The first gap of a non-separable two-dimensional optical lattice, without searching the zone

An atom in the infinite continuum has H = −(∂x² + 1.5∂y²) + V, of period 2π in each coordinate, with

V = −0.6 C₁ − C₂ − 0.3 C₃ − C₄
C₁ = cos x
C₂ = cos y
C₃ = cos 2x
C₄ = cos x cos y

All quantities are dimensionless, and Eₙ(k) is the nth Bloch level. Bound Δ = min E₂(k) − max E₁(k).

Bounds are rounded outwards (lower ones down, upper ones up). Percentages and bounds on Δ come from the printed numbers.

First compare with separable potentials. For factors in [−1, 1], a product falls short of 1 by at most the sum of their shortfalls, and is at most the mean of their squares. Both bounds are exact at the origin:

−1 + cos x + cos y ≤ C₄ ≤ 1/2 + (1/4) cos 2x + (1/4) cos 2y
V ≥ V₋ = −0.5 − 0.6 cos x − 0.55 cos 2x − cos y − 0.25 cos 2y
V ≤ V₊ = 1 − 1.6 cos x − 0.3 cos 2x − 2 cos y

Their bands are sums of one-dimensional bands, whose edges are periodic or antiperiodic levels. Leaving out the constants:

axis | V₋: band 1 starts above | V₋: band 2 starts above | V₊: band 1 ends below
x | −0.253 | 0.535 | −0.863
y | −0.320 | 0.815 | −0.866

So E₁ ≤ 1 − 0.863 − 0.866 = −0.729 and, exciting along x, E₂ ≥ −0.5 + 0.535 − 0.32 = −0.285. That proves Δ ≥ 0.444.

Next put walls at x, y = ±π. Every Bloch state is allowed by free (Neumann) walls, and every state within hard (Dirichlet) walls obeys any Bloch condition. So at all k, E₂ is at least the second free level N₂, and E₁ at most the first hard level D₁. The box's states separate by parity. Term by term, V ≥ v = −(0.6×1 + 1×1 + 0.3×1 + 1×1) = −2.9.

The factor cosⁿ(x/2) vanishes on the walls, and has ⟨−∂x²⟩ = n²/(8n − 4) and ⟨cos hx⟩ = n!²/[(n − h)!(n + h)!]. The product with n = 3 and 2 has kinetic energy 9/20 + 1/2, and ⟨C₁⟩ = 3/4, ⟨C₂⟩ = 2/3, ⟨C₃⟩ = 3/10 and ⟨C₄⟩ = 1/2. So D₁ ≤ −0.756, which with the bound from V₋ gives Δ ≥ 0.471.

N₂ is the least of the second all-even free level and the other parities' lowest ones. To see how one is bounded, take the lowest that is odd only in x.

function | kinetic energy t | mean square
f₁ = sin(x/2) | 0.25 | 1/2
f₂ = sin(x/2) cos y | 1.75 | 1/4
f₃ = sin(3x/2) | 2.25 | 1/2
f₄ = sin(3x/2) cos y | 3.75 | 1/4
f₅ = sin(5x/2) | 6.25 | 1/2
f₆ = sin(x/2) cos 2y | 6.25 | 1/4
f₇ = sin(5x/2) cos y | 7.75 | 1/4
f₈ = sin(3x/2) cos 2y | 8.25 | 1/4

C₁f₁ = −(1/2) f₁ + (1/2) f₃
C₂f₁ = f₂
C₃f₁ = −(1/2) f₃ + (1/2) f₅
C₄f₁ = −(1/2) f₂ + (1/2) f₄
Vf₁ = 0.3 f₁ − 0.5 f₂ − 0.15 f₃ − 0.5 f₄ − 0.15 f₅
C₁f₂ = −(1/2) f₂ + (1/2) f₄
C₂f₂ = (1/2) f₁ + (1/2) f₆
C₃f₂ = −(1/2) f₄ + (1/2) f₇
C₄f₂ = −(1/4) f₁ + (1/4) f₃ − (1/4) f₆ + (1/4) f₈
Vf₂ = −0.25 f₁ + 0.3 f₂ − 0.25 f₃ − 0.15 f₄ − 0.25 f₆ − 0.15 f₇ − 0.25 f₈

Orthogonal to f₁ and f₂, H ≥ t + v ≥ 2.25 − 2.9 = −0.65. So E = −0.74 is a lower bound if the Schur complement of H − E on f₁ and f₂ is nonnegative. Each other function lowers that by at most the product of its couplings over t + v − E, which leaves 1/2 × [[a, b], [b, c]], with
a = 1.29 − 0.0225/0.09 − 0.125/1.59 − 0.0225/4.09 ≥ 0.955
c = 1.395 − 0.0625/0.09 − 0.01125/1.59 − 0.03125/4.09 − 0.01125/5.59 − 0.03125/6.09 ≥ 0.678
|b| = |−0.25 − 0.0375/0.09 − 0.0375/1.59| ≤ 0.691
As a > 0 and ac ≥ b², this level is at least −0.74. That is no better than the −0.285 from V₋.

In large bases of sines and cosines, Ritz's method and a Schur complement, with V ≥ −2.9 on the omitted functions, give:

walls | first function | its energy | lowest level | second level
free | 1 | 0 | [−0.862, −0.861] | [0.835, 0.836]
free | sin(y/2) | 0.875 | [0.655, 0.656] | –
free | sin(x/2) | 0.55 | [0.35278, 0.35279] | –
free | sin(x/2) sin(y/2) | 1.175 | [1.130, 1.131] | –
hard | cos(x/2) cos(y/2) | −0.425 | [−0.80744, −0.80743] | –

So N₂ ≥ 0.35278, from the sin(x/2) level, D₁ ≤ −0.80743, and Δ ≥ 1.16021. Conversely, E₂ ≤ 0.35279 at k = (1/2, 0) and E₁ ≥ −0.80744 at (1/2, 1/2), so Δ ≤ 1.16023. Reflected in the walls, a box's states are Bloch states, and here the walls lose nothing within the precision. Smaller bases, with at least one function for each level, fall short of that upper bound on Δ as follows.

kinetic energy up to | free functions | N₂ ≥ | D₁ ≤ | Δ ≥ | relative shortfall | time
1 | 5 | −1.53 | −0.42 | −1.11 | 196% | 17 ms
2.5 | 10 | −0.29 | −0.42 | 0.13 | 89% | 32 ms
5 | 17 | 0.338 | −0.756 | 1.094 | 5.7% | 16 ms
10 | 33 | 0.3525 | −0.8061 | 1.1586 | 0.14% | 17 ms
20 | 60 | 0.35278 | −0.80741 | 1.16019 | 0.0034% | 17 ms

Moving one pair of walls to 0 and 2π gives N₂ ≥ −0.844 and D₁ ≤ 0.494 for x; N₂ ≥ −0.823 and D₁ ≤ 0.763 for y. Each of these fails to separate the bands.